Ising model on the tetragonal hyperhoneycomb net, with J₁, J₁′, J₂, J₂′, J₂″ and J₃

The infinite tetragonal hyperhoneycomb net has sites (0,1,−1), (0,0,0), (0,0,2), (1,0,3), repeated with periods (2,0,0), (0,2,0) and (1,1,6), with metric R² = 3x² + 3y² + z². Each site has a spin σ = ±1, and H = Σ J σᵢσⱼ, counting each pair once, with couplings labelled by symmetry class.

class | R² | example | pairs per site
1 | 4 | (0,1,−1) to (0,0,0), Δz = ±1 | 1
1′ | 4 | (0,0,0) to (0,0,2), Δz = ±2 | 1/2
2 | 12 | (0,0,0) to (1,0,3), Δz = ±3 | 2
2′ | 12 | (0,0,0) to (0,2,0), ends share 1 class-1 neighbour | 1
2″ | 12 | (0,0,0) to (2,0,0) | 1
3 | 16 | (0,0,0) to (2,0,2), Δz = ±2 | 2

Bound the ground-state energy per site, E₀, for (J₁, J₁′, J₂, J₂′, J₂″, J₃) = (−6, −5, 1, 2, 4, −1), (6, 3, 1, 3, 2, 1), (3, 1, −1, 1, −1, 1) and (−4, −3, 2, 2, −2, −2).

With spatial averages C = ⟨σᵢσⱼ⟩, the energy per site is E = J₁C₁ + (1/2)J₁′C₁′ + 2J₂C₂ + J₂′C₂′ + J₂″C₂″ + 2J₃C₃. An inequality that holds in every state of a small cluster can be averaged over all the cluster's symmetry images. That makes it a linear constraint on these moments in any configuration, periodic or not. Below, a, b, c, … are the values on a cluster's sites, in order, and brackets give the classes of their pairs. Each step adds a constraint that the last optimum violates, and minimizes E again. The steps were picked from a wider search, with the final certificate known.

For (−6, −5, 1, 2, 4, −1), E = −6C₁ − (5/2)C₁′ + 2C₂ + 2C₂′ + 4C₂″ − 2C₃. Term by term, E ≥ −37/2 at the moments (C₁, C₁′, C₂, C₂′, C₂″, C₃) = (1, 1, −1, −1, −1, 1).
On the triangle a (0,1,−1), b (0,0,0), c (0,2,0) [ab, ac in class 1; bc in 2′], ⟨(b+c−a)²⟩ = 3 − 4C₁ + 2C₂′ ≥ 1, as the sum is odd, so L₁ = 1 − 2C₁ + C₂′ ≥ 0. It was −2 at the last optimum; now linear programming gives E ≥ −29/2 at (1, 1, −1, 1, −1, 1).
On the triangle a (0,1,−1), b (0,0,0), c (0,0,2) [ab in 1; bc in 1′; ac in 2], (a−b+c)² ≥ 1 gives L₂ = 1 − C₁ − C₁′ + C₂ ≥ 0. It was −2; now E ≥ −21/2 at (1, 1, 1, 1, −1, 1).
On (0,0,0), (2,0,0), (0,0,2) [ac in 1′; ab in 2″; bc in 3], (a+b−c)² ≥ 1 gives L₃ = 1 − C₁′ + C₂″ − C₃ ≥ 0. It was −2; now E ≥ −19/2 at (1, −1, −1, 1, −1, 1).
On (0,1,−1), (0,0,0), (0,2,2) [ab in 1; ac in 2; bc in 3], (a−b+c)² ≥ 1 gives L₄ = 1 − C₁ + C₂ − C₃ ≥ 0. It was −2; now E ≥ −8 at (1, 0, 0, 1, −1, 0).
The certificate is E + 8 = 2L₁ + (5/4)L₂ + (5/4)L₃ + (3/4)L₄ + (11/4)(1 + C₂″), in which no term is negative. From above, a search of periodic cells suggests σ = −1 only at (0,1,−1), (0,0,0), (0,2,0), (0,0,2), (2,0,2), (1,0,3), (3,0,3), (1,0,5), with periods (1,1,6), (4,0,0), (0,4,0) (16-site cell). Per cell 0 of 16, 4 of 8, 16 of 32, 0 of 16, 16 of 16 and 16 of 32 pairs are antiparallel, which matches the optimum, so E₀ = −8.
Relative to the ordering energy (a uniformly random configuration’s energy minus this one’s), 8, the gap went 131%, 81%, 31%, 19%, 0, and dropping one constraint reopens it to 50% (L₁), 31% (L₂), 31% (L₃) or 19% (L₄). For general couplings the multipliers are J₂′ on L₁, (4J₂ + 4J₃ − J₁′)/4 on L₂, (−J₁′ − 4J₂ − 4J₃)/4 on L₃, (J₁′ + 4J₂ − 4J₃)/4 on L₄, −J₁ − 2J₂ − 2J₂′ on (1 − C₁) and (J₁′ + 4J₂ + 4J₂″ + 4J₃)/4 on (1 + C₂″). Varying J₂ alone, the proof holds for 1/4 ≤ J₂ ≤ 1.

For (6, 3, 1, 3, 2, 1), E = 6C₁ + (3/2)C₁′ + 2C₂ + 3C₂′ + 2C₂″ + 2C₃. With L₁ to L₄, E ≥ −33/2 at (−1, −1, −1, −1, −1, −1).
On the sites of L₁, (a+b+c)² ≥ 1 gives L₅ = 1 + 2C₁ + C₂′ ≥ 0. It was −2; now E ≥ −21/2 at (−1, −1, −1, 1, −1, −1).
On the sites of L₃, (a+b+c)² ≥ 1 gives L₆ = 1 + C₁′ + C₂″ + C₃ ≥ 0. It was −2; now E ≥ −15/2 at (−1, 1, −1, 1, −1, −1).
On (0,0,0), (2,0,0), (1,0,3) [ac, bc in 2; ab in 2″], (a+b+c)² ≥ 1 gives L₇ = 1 + 2C₂ + C₂″ ≥ 0. It was −2; now E ≥ −13/2 at (−1, −1, −1, 1, 1, −1).
On the sites of L₄, (a+b+c)² ≥ 1 gives L₈ = 1 + C₁ + C₂ + C₃ ≥ 0. It was −2; now E ≥ −35/6 at (0, −1, −2/3, −1, 1/3, −1/3).
On (0,0,0), (0,2,0), (0,0,2) [ac in 1′; ab in 2′; bc in 3], (a+b+c)² ≥ 1 gives L₉ = 1 + C₁′ + C₂′ + C₃ ≥ 0. It was −4/3; now E ≥ −11/2 at (−1/2, −1, −1/2, 0, 0, 0).
The certificate is E + 11/2 = (11/4)L₅ + (5/4)L₆ + (3/4)L₇ + (1/2)L₈ + (1/4)L₉. Take σ = −1 only where x − y ≡ 0, 1 mod 4 (8-site cell). Per cell 4 of 8, 0 of 4, 8 of 16, 8 of 8, 8 of 8 and 16 of 16 pairs are antiparallel, and the moments are (0, 1, 0, −1, −1, −1), so E₀ = −11/2.
Relative to the ordering energy, 11/2, the gap went 200%, 91%, 36%, 18%, 6.1%, 0, and dropping one constraint reopens it to 100% (L₅), 30% (L₆), 27% (L₇), 18% (L₈) or 6.1% (L₉). The simpler choice of σ = −1 only where z ≡ 0 mod 3 (4-site cell) has moments (−1, −1, 1, 1, 1, −1), so the certificate's nonzero term is L₇ = 4, and it lies (3/4)·4 = 3 above the lower bound.

For (3, 1, −1, 1, −1, 1), E = 3C₁ + (1/2)C₁′ − 2C₂ + C₂′ − C₂″ + 2C₃. With L₁ to L₉, E ≥ −15/2 at (−1, −1, 1, 1, 1, −1).
The certificate is E + 15/2 = L₅ + (1 + C₁) + (1/2)(1 + C₁′) + 2(1 − C₂) + (1 − C₂″) + 2(1 + C₃). Take σ = −1 only where z ≡ 0 mod 3 (4-site cell). Per cell 4 of 4, 2 of 2, 0 of 8, 0 of 4, 0 of 4 and 8 of 8 pairs are antiparallel, which matches the optimum, so E₀ = −15/2.
Relative to the ordering energy, 15/2, dropping one constraint reopens the gap to 13% (L₅). As C₂′ = 1 + L₅ − 2(1 + C₁), and C₂′ ≤ 1 always, any configuration within ε of E₀ has 1 − 2ε ≤ C₂′ ≤ 1.

For (−4, −3, 2, 2, −2, −2), E = −4C₁ − (3/2)C₁′ + 4C₂ + 2C₂′ − 2C₂″ − 4C₃. With L₁ to L₉, E ≥ −19/2 at (0, 1, 0, −1, 1, 1).
On the sites of L₉, (a+b−c)² ≥ 1 gives L₁₀ = 1 − C₁′ + C₂′ − C₃ ≥ 0. It was −2; now E ≥ −8 at (0, 0, −1, −1, 1, 0).
On (0,1,−3), (0,0,0), (0,2,0) [ab, ac in 2; bc in 2′], (a+b+c)² ≥ 1 gives L₁₁ = 1 + 2C₂ + C₂′ ≥ 0. It was −2; now E ≥ −43/6 at (1/3, 1/3, −1/3, −1/3, 1, 1/3).
On a (0,−1,−1), b (2,−1,−1), c (0,1,−1), d (2,1,−1), e (0,0,0), f (2,0,0), g (0,0,2), k (2,0,2), add these lines, whose means follow the arrows:
  −(ae + bf + ce + df) → −4C₁
  −(eg + fk) → −2C₁′
  2(ag + bk + cg + dk) → 8C₂
  2gk + ac + bd → 4C₂′
  −2(ab + cd) → −4C₂″
  −(ek + fg) → −2C₃
Over 2⁸ states the least sum is −8, so L₁₂ = 4 − 2C₁ − C₁′ + 4C₂ + 2C₂′ − 2C₂″ − C₃ ≥ 0. It was −4/3; now E ≥ −27/4 at (1/2, 1/2, 0, 0, 1, 1/2).
On (0,1,−3), (0,0,0), (2,0,0) [ab in 2; bc in 2″; ac in a further class 5, with R² = 24], (a+b−c)² ≥ 1 gives 1 + C₂ − C₂″ − C₅ ≥ 0. On (0,0,0), (2,0,0), (0,2,2) [ab in 2″; ac in 3; bc in a further class 6, with R² = 28], (b+c−a)² ≥ 1 gives 1 − C₂″ − C₃ + C₆ ≥ 0. On a (0,1,−1), b (0,0,0), c (0,2,0), d (0,0,2), e (2,0,2) [ab, ac in 1; bd in 1′; ad in 2; bc, de in 2′; be, cd in 3; ae in 5; ce in 6], ⟨(a−b−c+d+e)²⟩ = 5 − 4C₁ − 2C₁′ + 2C₂ + 4C₂′ − 4C₃ + 2C₅ − 2C₆ ≥ 1, so 2 − 2C₁ − C₁′ + C₂ + 2C₂′ − 2C₃ + C₅ − C₆ ≥ 0. Adding these three cancels C₅ and C₆ and leaves L₁₃ = 4 − 2C₁ − C₁′ + 2C₂ + 2C₂′ − 2C₂″ − 3C₃ ≥ 0. It was −1; now E ≥ −59/10 at (3/5, 1/5, −1/5, 1/5, 1, 1/5).
On (0,1,−3), (0,0,0), (2,0,0) [ab in 2; bc in 2″; ac in 5], (a+b−c)² ≥ 1 gives 1 + C₂ − C₂″ − C₅ ≥ 0. On a (0,−1,−1), b (0,1,−1), c (0,0,0), d (−1,0,3), e (1,0,3) [ac, bc in 1; cd, ce in 2; ab, de in 2′; ad, ae, bd, be in a further class 4, with R² = 22], ⟨(a+b−c+d+e)²⟩ = 5 − 4C₁ − 4C₂ + 4C₂′ + 8C₄ ≥ 1, so 1 − C₁ − C₂ + C₂′ + 2C₄ ≥ 0. On a (0,1,−1), b (0,0,0), c (0,2,0), d (0,0,2), e (1,0,3) [ab, ac, de in 1; bd in 1′; ad, be in 2; bc in 2′; cd in 3; ae in 4; ce in 5], ⟨(b+c+e−a−d)²⟩ = 5 − 6C₁ − 2C₁′ + 4C₂ + 2C₂′ − 2C₃ − 2C₄ + 2C₅ ≥ 1, so 2 − 3C₁ − C₁′ + 2C₂ + C₂′ − C₃ − C₄ + C₅ ≥ 0. Adding these three with weights 2, 1 and 2 cancels C₄ and C₅ and leaves L₁₄ = 7 − 7C₁ − 2C₁′ + 5C₂ + 3C₂′ − 2C₂″ − 2C₃ ≥ 0. It was −2/5; now E ≥ −47/8 at (1/2, 1/4, −1/4, 1/4, 1, 1/4).
The certificate is E + 47/8 = (15/32)L₂ + (41/32)L₄ + (1/16)L₁₂ + (27/32)L₁₃ + (1/16)L₁₄ + (1/16)(1 − C₂″). Take σ = −1 only at (0,1,−1), (0,0,0), (0,2,0), (0,0,2), (0,2,2), (0,4,2), (1,0,3), (1,2,3), (1,4,3), (1,2,5), (1,4,5), (1,3,6), with periods (2,0,0), (0,6,0), (0,0,12) (24-site cell). Per cell 4 of 24, 4 of 12, 24 of 48, 8 of 24, 0 of 24 and 16 of 48 pairs are antiparallel, and the moments are (2/3, 1/3, 0, 1/3, 1, 1/3), so −47/8 ≤ E₀ ≤ −35/6. The gap, (1/16)·(2/3) = 1/24, comes from L₁₂ = 2/3. The search did not close it.
Relative to the ordering energy, 35/6, the gap went 63%, 37%, 23%, 16%, 1.1%, 0.71%, and dropping one constraint widens it to 6.4% (L₂), 29% (L₄), 1.6% (L₁₂), 15% (L₁₃) or 1.1% (L₁₄). The simpler choice of σ = −1 only at (0,1,−3), (0,1,−1), (2,1,−1), (0,0,0), (2,0,0), (0,0,2), (2,0,2), (1,0,3), with periods (0,2,0), (4,0,0), (2,0,12) (16-site cell) has moments (1/2, 1/2, 0, 1/2, 1, 1/2), so the certificate's nonzero terms are L₁₂ = 1 and L₁₄ = 1, and it lies (1/16)·1 + (1/16)·1 = 1/8 above the lower bound.

The searches whose results were kept took 1 s.